Diamagnetism and the Landau bound combined

(a) A particle in the plane has H = Π² + V, where Π = p − A and ħ = 2m = 1. The field curl A is B = 4r² + 4, and V = r². Enclose its lowest energy E₀ over all angular momenta.
(b) As in (a), with B = 4r² + 8.

Bounds are rounded outwards (lower ones down, upper ones up). Gaps and percentages come from the rounded numbers as printed.

(a) As [Π₁, Π₂] = iB, Π² − B is a square. By the diamagnetic inequality also Π² ≥ div W − W² for any radial field W, with div W = W′ + W/r. Mixing them in shares θ and 1 − θ gives H ≥ U = V + θB + (1 − θ)(div W − W²).

θ = 1 has U = 5r² + 4, and so E₀ ≥ 4.

θ = 0 with W = r has
  U = r² + (2 − r²) = 2
so E₀ ≥ 2.

θ = 3/4 with W = 4r has
  U = r² + (3/4)(4r² + 4) + (1/4)(8 − 16r²) = 5
so E₀ ≥ 5.

Upper bound. Take A azimuthal, of size r³ + 2r. Radial states see the potential r⁶ + 4r⁴ + 5r². The state ψ = e^(−ar²/2) has ⟨rⁿ⁺²⟩/⟨rⁿ⟩ = (n + 2)/(2a), and kinetic energy a. So ⟨H⟩ = a + 6/a³ + 8/a² + 5/a, which has a minimum near a = 3.37, and a = 7/2 gives E₀ ≤ 7/2 + 48/343 + 32/49 + 10/7 = 3925/686 < 5.722.

So 5.000 ≤ E₀ ≤ 5.722, a gap of 13% of ⟨Π²⟩ (5.37). Numerically (uncertified) E₀ ≈ 5.6773. On the same scale the lower bounds 4.000, 2.000 and 5.000 miss it by 31%, 68% and 13%, and the upper by 0.83%.

(b) θ = 1 has U = 5r² + 8, and so E₀ ≥ 8.

θ = 0 with W = r has
  U = r² + (2 − r²) = 2
so E₀ ≥ 2.

θ = 9/10 with W = 20r/3 has
  U = r² + (9/10)(4r² + 8) + (1/10)(40/3 − 400r²/9) = 7r²/45 + 128/15
  U − 128/15 = 7r²/45 ≥ 0
so E₀ ≥ 128/15 > 8.533.

Upper bound. Take A azimuthal, of size r³ + 4r. Radial states see the potential r⁶ + 8r⁴ + 17r². The state ψ = e^(−ar²/2) has ⟨rⁿ⁺²⟩/⟨rⁿ⟩ = (n + 2)/(2a), and kinetic energy a. So ⟨H⟩ = a + 6/a³ + 16/a² + 17/a, which has a minimum near a = 4.92, and a = 5 gives E₀ ≤ 5 + 6/125 + 16/25 + 17/5 = 1136/125 = 9.088.

So 8.533 ≤ E₀ ≤ 9.088, a gap of 6.3% of ⟨Π²⟩ (8.87). Numerically (uncertified) E₀ ≈ 9.0726. On the same scale the lower bounds 8.000, 2.000 and 8.533 miss it by 12%, 80% and 6.1%, and the upper by 0.17%.